A three-state model of the dipole moment μ_z of carbon monosulfide, bounded by hand

Carbon monosulfide, CS, has a bond of 1.53 Å, with z pointing from C to S. Take the Coulomb Hamiltonian Ĥ of 10 electrons (12 more are frozen) in 8 orbitals: 5σ² 6σ² 7σ² 2π⁴ of Hartree–Fock (RHF) in cc-pVTZ, and the 3 virtual combinations closest to the STO-3G space. A is the dipole moment μ_z, Σqz over all charges q, about the centre of nuclear charge (in D).

Keep only the RHF determinant Φ and the normalized parts 2π² → 3π² of ĤΦ and 2π → 3π of AΦ. In that order, rounding defines a finite model. With rows separated by semicolons, the energy above Φ's, in 0.01 Eh, is
H = [0, 21, 0; 21, 106, 22; 0, 22, 57],
and A = 1.585 + 0.1B, with
B = [0, 0, 62; 0, 62, 74; 62, 74, 31].
Enclose ⟨B⟩ in the lowest eigenvector ψ of H, whose eigenvalue is E₀. Bounds are rounded outwards.

The bounds on s² and 2sΔ, and the second proof's energy U, are rounded up before they are used. Widths and the percentage come from the printed numbers.

Without its first row and column, H has Gershgorin discs that start at 106 − 22 = 84 and 57 − 22 = 35. By interlacing, its second eigenvalue is at least β = 35. The discs of B give −105 ≤ B ≤ 167. A trial vector with mean energy U and variance σ² is within an angle of ψ whose sine s obeys s² ≤ σ²/(σ² + (β − U)²). If B has mean b and variance Δ² in it, splitting ψ along and across it gives b − 2sΔ − s²(b + 105) ≤ ⟨B⟩ ≤ b + 2sΔ + s²(167 − b).

Φ itself has U = b = 0, σ² = 21² = 441 and Δ² = 62² = 3844. So s² ≤ 441/(441 + 35²) ≈ 0.265, 2sΔ ≤ 63.9, and ⟨B⟩ lies in [−92, 109].

First-order perturbation theory gives (1, −21/106, 0/57), and 20 times that rounds to v = (20, −4, 0). Then v·v = 416, Hv = (−84, −4, −88) and Bv = (0, −248, 944), so U = −1664/416 ≈ −4.0000, σ² = 14816/416 − U² ≈ 19.615, b = 992/416 ≈ 2.385 and Δ² = 952640/416 − b² ≈ 2284. So s² ≤ 19.615/(19.615 + 39²) ≈ 0.0128, 2sΔ ≤ 10.9, and ⟨B⟩ lies in [−10, 16].

Correcting each entry but the first by its residual over H_ii − U gives (20, −4 + 20/110, 88/61), and 5 times that rounds to v = (100, −19, 7). Then v·v = 10410, Hv = (−399, 240, −19) and Bv = (434, −660, 5011), so U = −44593/10410 ≈ −4.28367, σ² = 217162/10410 − U² ≈ 2.5111, b = 91017/10410 ≈ 8.743 and Δ² = 25734077/10410 − b² ≈ 2396. So s² ≤ 2.5111/(2.5111 + 39.284²) ≈ 0.00163, 2sΔ ≤ 3.96, and ⟨B⟩ lies in [4.5, 13.0].

Correcting each entry but the first by its residual over H_ii − U gives (100, −19 − 158.6/110.3, 7 − 11/61.3), and 5 times that rounds to v = (500, −102, 34). Then v·v = 261560, Hv = (−2142, 436, −306) and Bv = (2108, −3808, 24506), so U = −1125876/261560 ≈ −4.3044655, σ² = 4871896/261560 − U² ≈ 0.097880, b = 2275620/261560 ≈ 8.700 and Δ² = 619488564/261560 − b² ≈ 2293. So s² ≤ 0.097880/(0.097880 + 39.304²) ≈ 6.34×10⁻⁵, 2sΔ ≤ 0.763, and ⟨B⟩ lies in [7.9, 9.5].

A second proof needs no gap. If H + λB − L is positive, its mean in ψ gives λ⟨B⟩ ≥ L − E₀ ≥ L − U, with U = −4.3044 from the last v. Each L is just under the lowest eigenvalue of H + λB, found numerically, at the best of 12 round λ of each sign. For λ = 0.005 and L = −4.2611 that matrix is [4.2611, 21, 0.31; 21, 110.5711, 22.37; 0.31, 22.37, 61.4161]. Eliminating from the last row up, exactly but shown rounded, leaves [4.25954, 20.88709; 20.88709, 102.42312], and finally 4.25954 − 20.88709²/102.42312 ≈ 4×10⁻⁵. All pivots are positive, so ⟨B⟩ ≥ (−4.2611 + 4.3044)/0.005 = 8.66.

For λ = −0.005 and L = −4.3534 that matrix is [4.3534, 21, −0.31; 21, 110.0434, 21.63; −0.31, 21.63, 61.1984]. Eliminating from the last row up, exactly but shown rounded, leaves [4.35183, 21.10957; 21.10957, 102.39848], and finally 4.35183 − 21.10957²/102.39848 ≈ 7×10⁻⁵. All pivots are positive, so ⟨B⟩ ≤ (−4.3534 + 4.3044)/(−0.005) = 9.8.

The second proof's interval is 1.4 times narrower than the first proof's best. Together they put ⟨B⟩ in [8.66, 9.5], and this model's ⟨A⟩ in [2.451, 2.535] D. Diagonalization (uncertified) gives E₀ = −4.3062, a second eigenvalue of 49.6 against β = 35, and ⟨B⟩ = 9.228, of whose size the width is 9.1%. With all ¹A₁ states of these orbitals, ⟨A⟩ would be 2.13; the bounds cover neither the truncation nor the rounding.